The fourth electron miniband of a CdZnSe/ZnSe superlattice with ten layers in 23 nm

At zero in-plane momentum, an electron's envelope u(z) has H = −(d/dz) p (d/dz) + V, with p = (38.1/m) meV nm² for a relative mass m. These model layers repeat without end:

layer | material | d (nm) | V (meV) | m
1 | ZnSe | 0.8 | 250 | 0.16
2 | Cd0.3Zn0.7Se | 3 | 0 | 0.14
3 | ZnSe | 1.5 | 250 | 0.16
4 | Cd0.3Zn0.7Se | 2.5 | 0 | 0.14
5 | ZnSe | 2 | 250 | 0.16
6 | Cd0.3Zn0.7Se | 3.5 | 0 | 0.14
7 | ZnSe | 1.2 | 250 | 0.16
8 | Cd0.3Zn0.7Se | 3 | 0 | 0.14
9 | ZnSe | 2.5 | 250 | 0.16
10 | Cd0.3Zn0.7Se | 3 | 0 | 0.14

Enclose miniband 4 for all Bloch vectors, in meV.

All bounds are rounded outwards (lower ones down, upper ones up). Widths, gaps and percentages come from the printed bounds.

A free (Neumann) cut lets u jump, so it can only lower the levels. A hard (Dirichlet) one forces u = 0, and can only raise them. Neither leaves any dependence on the Bloch vector. Cutting all ten interfaces leaves boxes with levels V + p(jπ/d)², from j = 0 if free and j = 1 if hard. Here p ≈ 238.125, 272.143, 238.125, 272.143, 238.125, 272.143, 238.125, 272.143, 238.125, 272.143 and pπ²/d² ≈ 3672, 298.4, 1045, 429.8, 587.5, 219.3, 1632, 298.4, 376.0, 298.4. Rounded outwards, the free levels start 0, 0, 0, 0, 0 and the hard ones 220, 299, 299, 299, 430.

Cutting through the middles of layers 1, 3, 5, 7 and 9 leaves five wells.

between layers | lowest free levels ≥ | lowest hard levels ≤
1 and 3 | 55.2, 277.0 | 156.0, 625.7
3 and 5 | 82.6 | 161.2
5 and 7 | 56.6, 233.6 | 108.7, 433.6
7 and 9 | 68.8, 271.0 | 128.3, 503.6
9 and 1 | 61.7, 272.3 | 138.8, 542.5

Sorted, these put miniband 4 in [68.8, 156.0] and miniband 5 above 82.6, which doesn't separate them.

Each level is certified by a count. A layer's solution with end values u and w gives ⟨H − E⟩ = a(u² + w²) − 2buw, where q = √(|E − V|/p), a = pq cot qd and b = pq/sin qd (hyperbolic if E < V). Adding these forms gives an exact Schur complement, a cyclic matrix in which neighbouring interfaces couple by −b (the last by +b if u is antiperiodic). So the levels below E number Σ ⌊qd/π⌋, over layers with E > V, plus that matrix's negative pivots (Wittrick–Williams).

By Floquet theory the bottom of miniband 4 is the fourth antiperiodic level. At E = 107.4, with p and q unrounded in the later columns:

layer | E − V | q | qd | a | b
1 | −142.6 | 0.7739 | 0.619 | 334.75 | 279.46
2 | 107.4 | 0.6282 | 1.885 | −55.49 | 179.74
3 | −142.6 | 0.7739 | 1.161 | 224.37 | 128.00
4 | 107.4 | 0.6282 | 1.571 | 0.05 | 170.96
5 | −142.6 | 0.7739 | 1.548 | 201.74 | 82.12
6 | 107.4 | 0.6282 | 2.199 | −124.11 | 211.26
7 | −142.6 | 0.7739 | 0.929 | 252.45 | 172.55
8 | 107.4 | 0.6282 | 1.885 | −55.49 | 179.74
9 | −142.6 | 0.7739 | 1.935 | 192.13 | 54.38
10 | 107.4 | 0.6282 | 1.885 | −55.49 | 179.74

From the interface before layer 1, the diagonal is 279.26, 279.26, 168.88, 224.42, 201.79, 77.63, 128.34, 196.96, 136.64, 136.64 and the corner entry 179.74. These rounded entries have pivots 279, −0.40, 80906, 224, 71.4, −16.8, 2790, 186, −36.8, 1.6, of the same signs as the exact ones, so the count is 0 + 3 = 3 and the bottom is above 107.4.

The top of miniband 4 is the fourth periodic level. At E = 117.2:

layer | E − V | q | qd | a | b
1 | −132.8 | 0.7468 | 0.597 | 332.25 | 280.66
2 | 117.2 | 0.6562 | 1.969 | −75.07 | 193.73
3 | −132.8 | 0.7468 | 1.120 | 220.19 | 129.84
4 | 117.2 | 0.6562 | 1.641 | −12.49 | 179.03
5 | −132.8 | 0.7468 | 1.494 | 196.72 | 84.11
6 | 117.2 | 0.6562 | 2.297 | −158.56 | 238.82
7 | −132.8 | 0.7468 | 0.896 | 248.91 | 174.17
8 | 117.2 | 0.6562 | 1.969 | −75.07 | 193.73
9 | −132.8 | 0.7468 | 1.867 | 186.54 | 56.33
10 | 117.2 | 0.6562 | 1.969 | −75.07 | 193.73

From the interface before layer 1, the diagonal is 257.18, 257.18, 145.12, 207.70, 184.23, 38.16, 90.35, 173.84, 111.47, 111.47 and the corner entry −193.73. These rounded entries have pivots 257, −49.1, 909, 189, 14.8, −440, 220, 35.9, −934, −4.8, of the same signs as the exact ones, so the count is 0 + 4 = 4 and the top is below 117.2.

Bisecting on the same count gives the levels for each choice of cut:

cut at | bottom ≥ | top ≤ | excess over the last row's width | time
every interface | 0 | 299 | 3005% | –
every barrier | 68.8 | 156.0 | 806% | 0.9 s
middle of layer 1 only | 104.2 | 129.4 | 162% | 0.2 s on average
middle of layer 2 only | 105.3 | 119.6 | 48% | –
middle of layer 3 only | 107.3 | 139.8 | 237% | –
middle of layer 4 only | 104.5 | 127.2 | 136% | –
middle of layer 5 only | 104.2 | 117.2 | 35% | –
middle of layer 6 only | 107.4 | 138.9 | 227% | –
middle of layer 7 only | 106.1 | 119.5 | 39% | –
middle of layer 8 only | 104.2 | 139.8 | 270% | –
middle of layer 9 only | 107.44 | 117.66 | 6.1% | –
middle of layer 10 only | 104.9 | 128.8 | 148% | –
no cut | 107.48 | 117.11 | – | 0.2 s

The free cut in layer 5 loses about 3.3 at the bottom. Adding γu² just after it and subtracting γu² just before it changes nothing in the uncut crystal, but makes the bound 107.44 at γ = −940, 107.48 at γ = −1900 and 107.47 at γ = −3800 meV nm. These γ are chosen from the uncut crystal's edge state, as about half, once and twice its p(du/dz)/u ≈ −1884 there.

With no cut, the bottom is also at most 107.49 and the top at least 117.10, so the width lies in [9.61, 9.63]. Miniband 3 ends in [104.05, 104.06], so the gap below lies in [3.42, 3.44]. Miniband 5 starts in [139.81, 139.82], so the gap above lies in [22.70, 22.72].